Two-electron density-matrix bounds for [4]radialene (C₈H₈), (8e, 8o)

The model geometry is planar D4h, with these bond lengths in Å: C1–C2, C3–C4, C5–C6, C7–C8 1.33; C2–C3, C2–C7, C3–C5, C5–C7 1.48; C1–H1, C1–H2, C4–H3, C4–H4, C6–H5, C6–H6, C8–H7, C8–H8 1.08. Angle: H1–C1–C2 122°. H is the Coulomb Hamiltonian of 8 electrons in the 8 natural orbitals of a ¹Ag CASSCF/6-31G solution, with 24 inner orbitals (9 ag, 3 b₃g, 6 b₁u, 6 b₂u) kept full. This finite model is defined by its integrals in double precision, and its lower bounds say nothing about the continuum.

Orbitals (D2h labels; main atomic weights):
1 (b₃u): π(C–C); C2/C3/C5/C7 2p 76%, C1/C4/C6/C8 2p 24%
2 (b₁g): π(C3–C4, C7–C8); C4/C8 2p 52%, C3/C7 2p 48%
3 (b₂g): π(C1–C2, C5–C6); C1/C6 2p 52%, C2/C5 2p 48%
4 (b₃u): nonbonding π; C1/C4/C6/C8 2p 74%, C2/C3/C5/C7 2p 25%
5 (b₃u): nonbonding π; C1/C4/C6/C8 2p 76%, C2/C3/C5/C7 2p 24%
6 (b₁g): π*(C3–C4, C7–C8); C3/C7 2p 52%, C4/C8 2p 48%
7 (b₂g): π*(C1–C2, C5–C6); C2/C5 2p 52%, C1/C6 2p 48%
8 (b₃u): π*(C–C); C2/C3/C5/C7 2p 74%, C1/C4/C6/C8 2p 25%

The determinant Φ with occupations |22220000⟩ lies at −307.3707 hartree. E is H's lowest singlet eigenvalue, in millihartree (mEh) from there, and −E will be called the correlation energy. How closely does each positivity condition bound E, and what does it forbid?

Energy bounds are rounded outwards (lower ones down, upper ones up). The gaps and percentages that follow come from the printed numbers, and are rounded down where marked ≥.

⟨H⟩ is linear in the one- and two-electron density matrices (the moments), so its minimum under conditions that every state obeys is a lower bound, here certified in interval arithmetic. The minimizing moments are called the optimum. With annihilators a, occupations n = a†a and their total N, ⟨B†B⟩ ≥ 0 for any linear combination B of monomials aa (D), a†a† (Q) or a†a (G). For aaa (T1) or a†aa (T2), the three-electron terms cancel in ⟨B†B + BB†⟩ ≥ 0. The moments are spin-invariant, and obey the sum rules ⟨X(N − 8)⟩ = ⟨XS_z⟩ = 0 for X = 1 or a†a. So the 8 electrons form 10 singlet and 18 triplet pairs, as do the 8 holes. The 352 distinct moments fill blocks of these sizes.
operators | Ag | B₁g | B₂g | B₃g | Au | B₁u | B₂u | B₃u
D, Q, spin 0 | 16 | 0 | 0 | 4 | 0 | 8 | 8 | 0
D, Q, spin 1 | 8 | 0 | 0 | 4 | 0 | 8 | 8 | 0
G, spin 0 | 24 | 0 | 0 | 8 | 0 | 16 | 16 | 0
G, spin 1 | 24 | 0 | 0 | 8 | 0 | 16 | 16 | 0
T1, spin 1/2 | 0 | 42 | 42 | 0 | 32 | 0 | 0 | 52
T1, spin 3/2 | 0 | 14 | 14 | 0 | 16 | 0 | 0 | 12
T2, spin 1/2 | 0 | 128 | 128 | 0 | 96 | 0 | 0 | 160
T2, spin 3/2 | 0 | 56 | 56 | 0 | 48 | 0 | 0 | 64

H couples Φ by V = 73 mEh to a function with occupations |21211100⟩ that lies Δ = 703 above it, so those two alone reach about Δ/2 − √(V² + Δ²/4) = −7.5. Full CI (492 ¹Ag functions) gives a state Ψ with the leading weights |22220000⟩ 0.815, |21211100⟩ 0.025, |22111010⟩ 0.025, |22202000⟩ 0.023, |20220200⟩ 0.011, |22020020⟩ 0.011 and occupations 1.946, 1.904, 1.904, 1.851, 0.164, 0.092, 0.092, 0.047. Ψ proves E ≤ −122.415 and is numerically exact, so a lower bound's gap to that is its own slack. Among cheaper upper bounds, CISD (51 functions) gives −108.5, CISDT (159 functions) gives −109.3 and CISDTQ (333 functions) gives −121.76.

In the ladder, Pauli caps each spin orbital at one electron. An eigenvalue is the least value of a condition's mean square over B with coefficients of norm 1, and the last column has those below −10⁻⁵ of the next two conditions, at each optimum.
conditions | E ≥ | gap | gap over −E | seconds | eigenvalues
D | −2146 | 2023.585 | 1653% | 0.09 | Q −1.6, G −6.0
D+Pauli | −2070 | 1947.585 | 1591% | 0.09 | Q −0.98, G −5.8
DQ | −1060 | 937.585 | 766% | 0.1 | G −3.0, T1 −0.50
DG | −135.28 | 12.865 | 11% | 0.2 | Q −0.023, T1 −0.030
DQG | −133.98 | 11.565 | 9.4% | 0.2 | T1 −0.022, T2 −0.038
DQG+T1 | −125.80 | 3.385 | 2.8% | 0.5 | T2 −0.0042
DQG+T2 | −122.725 | 0.310 | 0.25% | 2.1 | –
DQG+T1+T2 | −122.724 | 0.309 | 0.25% | 2.4 | –

D alone lets orbital 1 [π(C–C)] hold 2.92 electrons, and Pauli closes 3.8% of the D gap.

The D+Pauli optimum violates Q, for example on orbitals 1 [π(C–C)] and 4 [nonbonding π]. For B = a†₁↑a†₄↑, B†B = (1−n₁↑)(1−n₄↑) = 1 − n₁↑ − n₄↑ + n₁↑n₄↑ has the mean 0.002 in Ψ, but −0.948 in that optimum. In all, Q closes 52% of the D+Pauli gap. Imposing this inequality alone gives E ≥ −1879, or 19% of the gain from Q. All of Q on these 2 orbitals gives E ≥ −1829, or 24% of that gain.

The DQ optimum violates G, for example on orbitals 2 [π(C3–C4, C7–C8)] and 6 [π*(C3–C4, C7–C8)]. For B = a†₂↑a₆↑, B†B = (1−n₂↑)n₆↑ = n₆↑ − n₂↑n₆↑ has the mean 0.026 in Ψ, but −1.000 in that optimum. In all, G closes 99% of the DQ gap. Imposing this inequality alone gains next to nothing. All of G on these 2 orbitals gains next to nothing.

The DG optimum violates Q, for example on orbitals 1 [π(C–C)], 2 [π(C3–C4, C7–C8)] and 3 [π(C1–C2, C5–C6)]. Take B₁ = a†₂↑a†₂↓, B₂ = a†₃↑a†₃↓ and B₃ = a†₁↑a†₁↓.
rounded mean of | Ψ | DG
B₁†B₁ = (1−n₂↑)(1−n₂↓) = 1 − n₂↑ − n₂↓ + n₂↑n₂↓ | 0.0242 | 0.0408
B₂†B₂ = (1−n₃↑)(1−n₃↓) = 1 − n₃↑ − n₃↓ + n₃↑n₃↓ | 0.0242 | 0.0408
B₃†B₃ = (1−n₁↑)(1−n₁↓) = 1 − n₁↑ − n₁↓ + n₁↑n₁↓ | 0.0057 | 0.0102
B₁†B₂ = a₂↓a₂↑a†₃↑a†₃↓ = a†₃↑a†₃↓a₂↓a₂↑ | 0.0024 | −0.0140
B₁†B₃ = a₂↓a₂↑a†₁↑a†₁↓ = a†₁↑a†₁↓a₂↓a₂↑ | 0.0074 | 0.0147
B₂†B₃ = a₃↓a₃↑a†₁↑a†₁↓ = a†₁↑a†₁↓a₃↓a₃↑ | 0.0074 | 0.0147
For B = B₁ + B₂ − 2B₃, the last column gives ⟨B†B⟩ = 0.0408 + 0.0408 + 4×0.0102 − 2×0.0140 − 4×0.0147 − 4×0.0147 = −0.0232, against 0.0168 in Ψ. In all, Q closes 10% of the DG gap. Imposing this 3×3 block alone gains next to nothing. All of Q on these 3 orbitals gains next to nothing.

The DQG optimum violates T1, for example on orbitals 2 [π(C3–C4, C7–C8)], 3 [π(C1–C2, C5–C6)], 4, 5 [nonbonding π], 6 [π*(C3–C4, C7–C8)] and 7 [π*(C1–C2, C5–C6)]. Take B₁ = a₅↑a₃↑a₂↑, B₂ = a₇↑a₄↑a₂↑ and B₃ = a₆↑a₄↑a₃↑ (braces are anticommutators).
rounded mean of | Ψ | DQG
{B₁†, B₁} = n₂↑n₃↑n₅↑ + (1−n₂↑)(1−n₃↑)(1−n₅↑) = 1 − n₂↑ − n₃↑ − n₅↑ + n₂↑n₃↑ + n₂↑n₅↑ + n₃↑n₅↑ | 0.045 | 0.066
{B₂†, B₂} = n₂↑n₄↑n₇↑ + (1−n₂↑)(1−n₄↑)(1−n₇↑) | 0.030 | 0.013
{B₃†, B₃} = n₃↑n₄↑n₆↑ + (1−n₃↑)(1−n₄↑)(1−n₆↑) | 0.030 | 0.013
{B₁†, B₂} = [n₂↑ + (1−n₂↑)]a†₃↑a†₅↑a₇↑a₄↑ = a†₃↑a†₅↑a₇↑a₄↑ | 0.020 | 0.023
{B₁†, B₃} = −[n₃↑ + (1−n₃↑)]a†₂↑a†₅↑a₆↑a₄↑ = −a†₂↑a†₅↑a₆↑a₄↑ | 0.020 | 0.023
{B₂†, B₃} = [n₄↑ + (1−n₄↑)]a†₂↑a†₇↑a₆↑a₃↑ = a†₂↑a†₇↑a₆↑a₃↑ | 0.001 | −0.011
For B = B₁ − B₂ − B₃, the last column gives ⟨B†B + BB†⟩ = 0.066 + 0.013 + 0.013 − 2×0.023 − 2×0.023 − 2×0.011 = −0.022, against 0.027 in Ψ. In all, T1 closes 71% of the DQG gap. Imposing this 3×3 block alone gives E ≥ −133.83, or 1.8% of the gain from T1. All of T1 on these 6 orbitals gives E ≥ −132.83, or 14% of that gain.

The DQG optimum violates T2, for example on orbitals 2 [π(C3–C4, C7–C8)], 3 [π(C1–C2, C5–C6)] and 4 [nonbonding π]. Take B₁ = a†₄↓a₃↑a₂↑, B₂ = a†₃↓a₄↑a₂↑ and B₃ = a†₂↓a₄↑a₃↑.
rounded mean of | Ψ | DQG
{B₁†, B₁} = n₂↑n₃↑(1−n₄↓) + (1−n₂↑)(1−n₃↑)n₄↓ = n₄↓ + n₂↑n₃↑ − n₂↑n₄↓ − n₃↑n₄↓ | 0.039 | 0.070
{B₂†, B₂} = n₂↑(1−n₃↓)n₄↑ + (1−n₂↑)n₃↓(1−n₄↑) | 0.030 | 0.010
{B₃†, B₃} = (1−n₂↓)n₃↑n₄↑ + n₂↓(1−n₃↑)(1−n₄↑) | 0.030 | 0.010
{B₁†, B₂} = −[n₂↑ + (1−n₂↑)]a†₃↑a†₃↓a₄↓a₄↑ = −a†₃↑a†₃↓a₄↓a₄↑ | −0.018 | −0.024
{B₁†, B₃} = [n₃↑ + (1−n₃↑)]a†₂↑a†₂↓a₄↓a₄↑ = a†₂↑a†₂↓a₄↓a₄↑ | 0.018 | 0.024
{B₂†, B₃} = −[n₄↑ + (1−n₄↑)]a†₂↑a†₂↓a₃↓a₃↑ = −a†₂↑a†₂↓a₃↓a₃↑ | −0.002 | 0.006
For B = B₁ + 2B₂ − 2B₃, the last column gives ⟨B†B + BB†⟩ = 0.070 + 4×0.010 + 4×0.010 − 4×0.024 − 4×0.024 − 8×0.006 = −0.090, against 0.151 in Ψ. In all, T2 closes 97% of the DQG gap. Imposing this 3×3 block alone gives E ≥ −133.94, or 0.4% of the gain from T2. All of T2 on these 3 orbitals gives E ≥ −133.94, or 0.4% of that gain.

T2 closes 91% of the DQG+T1 gap. Its eigenvalue −0.0042 at that optimum belongs to B = 0.26 n₇↑a₃↑ + 0.23 n₇↓a₃↑ − 0.23 a†₅↓a₇↓a₄↑ − 0.20 a†₃↓a₄↓a₄↑ + 0.19 n₇↓a₇↑ + …

The optima's moments, here and above, are uncertified. In this selection, n with no arrow counts both spins, and S is an orbital's spin.
rounded mean of | Ψ | DQG+T1+T2 | DQG+T1 | DQG | DQ
n₁ | 1.946 | 1.946 | 1.946 | 1.942 | 1.000
n₂, n₃ | 1.904 | 1.903 | 1.901 | 1.898 | 1.000
n₄ | 1.851 | 1.848 | 1.838 | 1.817 | 1.000
n₅ | 0.164 | 0.166 | 0.177 | 0.198 | 1.000
n₆, n₇ | 0.092 | 0.093 | 0.095 | 0.098 | 1.000
n₈ | 0.047 | 0.047 | 0.048 | 0.052 | 1.000
a†₅↑a†₅↓a₄↓a₄↑ | −0.149 | −0.151 | −0.157 | −0.205 | 0.000
a†₆↑a†₆↓a₂↓a₂↑ | −0.111 | −0.111 | −0.110 | −0.127 | 0.000
a†₅↑a†₅↓a₂↓a₂↑ | −0.070 | −0.070 | −0.073 | −0.081 | 0.000
S₅·S₆ | −0.024 | −0.024 | −0.020 | −0.018 | −0.082
S₂·S₄ | −0.023 | −0.023 | −0.020 | −0.018 | −0.052

So −122.724 ≤ E ≤ −122.415. CISD provably holds at least 108.5/133.98 ≥ 80.9% of the correlation energy by DQG, and 108.5/122.724 ≥ 88.4% by DQG+T1+T2.